Anisotropic two-photon Rabi model: bounds on ⟨σz⟩

A doublet (σz = ±1, σ₊ = σ₋† = |↑⟩⟨↓|) couples to an untruncated oscillator a. In units of a's quantum,
H = a†a + 0.5σz + 0.4(a²σ₊ + a†²σ₋) + 0.2(a†²σ₊ + a²σ₋).
Enclose ⟨σz⟩ in the lowest of the states that H connects to |0,↓⟩ (no quanta).

Bounds are rounded outwards (lower ones down, upper ones up), and pivots are rounded down. Widths come from the printed numbers.

a²σ₊ annihilates |0,↓⟩, and a†²σ₊ and a†²σ₋ alternately generate |0,↓⟩, |2,↑⟩, |4,↓⟩, |6,↑⟩, |8,↓⟩, …. In this chain d(n) = ⟨n|H|n⟩ and β(n) = ⟨n−1|H|n⟩², counting sites from 0.
|4j,↓⟩: d(2j) = 4j − 0.5, β(2j) = 0.16(4j)(4j−1).
|4j+2,↑⟩: d(2j+1) = (4j+2) + 0.5 = 4j + 2.5, β(2j+1) = 0.04(4j+2)(4j+1).
Thus d = −0.5, 2.5, 3.5, 6.5, 7.5, 10.5, 11.5, 14.5, … and β = 0, 0.08, 1.92, 1.2, 8.96, 3.6, 21.12, 7.28, ….

The lowest state is a trial state for H + εσz, whose lowest level therefore obeys E(ε) ≤ E(0) + ε⟨σz⟩. So E(0) is needed from above, and E(±ε) from below. The state ψ = (100, −11, 4, −1) has Σψ² = 10138 and Σdψ² = −5000 + 302.5 + 56 + 6.5 = −4635, and the links subtract 2(1100√0.08 + 44√1.92 + 4√1.2) ≥ 752.9, so ⟨H⟩ ≤ (−4635 − 752.9)/10138 ≤ −0.5314. Its own value of σz, (−10000 + 121 − 16 + 1)/10138 ≈ −0.976, is no bound.

For ε = 0.05, d(2j) = 4j − 0.55 and d(2j+1) = 4j + 2.55. For any weight q > 0, a link can lower the energy by at most qψ(n)² + (β/q)ψ(n−1)², by a completed square. So H ≥ diag R, with R(n) = d(n) − q(n) − β(n+1)/q(n+1) and q(0) = 0. The weights q(2j) = 0.64(4j) and q(2j+1) = 0.64(4j+2) give
R(2j) = 4j − 0.55 − 0.64(4j) − 0.0625(4j+1) = 1.19j − 0.6125,
R(2j+1) = 4j + 2.55 − 0.64(4j+2) − 0.25(4j+3) = 0.44j + 0.52.
Beyond site 3, R(n) ≥ R(5) = 1.4 ≥ x = −0.5806, so there the pivots of H − x, eliminated inwards by p(n) = d(n) − x − β(n+1)/p(n+1), are at least q(n). From q(4) = 5.12, rounding down:
p(3): 7.1306 − 8.96/5.12 → 5.3806
p(2): 4.0306 − 1.2/5.3806 → 3.8075
p(1): 3.1306 − 1.92/3.8075 → 2.6263
p(0): 0.0306 − 0.08/2.6263 → 0.0001
All are positive, so E(0.05) ≥ −0.5806.

For ε = −0.05, d(2j) = 4j − 0.45 and d(2j+1) = 4j + 2.45. The same q gives R(2j) = 1.19j − 0.5125 and R(2j+1) = 0.44j + 0.42. Beyond site 3, R(n) ≥ R(5) = 1.3 ≥ x = −0.4831, and from q(4) = 5.12:
p(3): 6.9331 − 8.96/5.12 → 5.1831
p(2): 4.0331 − 1.2/5.1831 → 3.8015
p(1): 2.9331 − 1.92/3.8015 → 2.428
p(0): 0.0331 − 0.08/2.428 → 0.0001
So E(−0.05) ≥ −0.4831.

Hence ⟨σz⟩ ≥ (−0.5806 + 0.5314)/0.05 = −0.984 and ⟨σz⟩ ≤ (−0.5314 + 0.4831)/0.05 = −0.966. With more digits in the energies:
last site kept | ε | lower | upper | width/range of σz
1 | ±0.1 | −1.06 | −0.88 | 0.090
1 | ±0.01 | −1.83 | −0.11 | 0.86
1 | ±0.001 | −9.6 | 7.7 | 8.7
3 | ±0.1 | −0.9779 | −0.9721 | 0.0029
3 | ±0.01 | −0.985 | −0.965 | 0.010
3 | ±0.001 | −1.07 | −0.88 | 0.095
8 | ±0.1 | −0.9771 | −0.9731 | 0.0020
8 | ±0.01 | −0.97543 | −0.97504 | 2.0e-4
8 | ±0.001 | −0.975258 | −0.975218 | 2.0e-5

The curvature −E″(0) ≈ 0.038 adds about 0.038|ε| to the width at small ε, while errors in the energies are divided by |ε|. From the row with last site 8 and ε = ±0.001, −0.975258 ≤ ⟨σz⟩ ≤ −0.975218.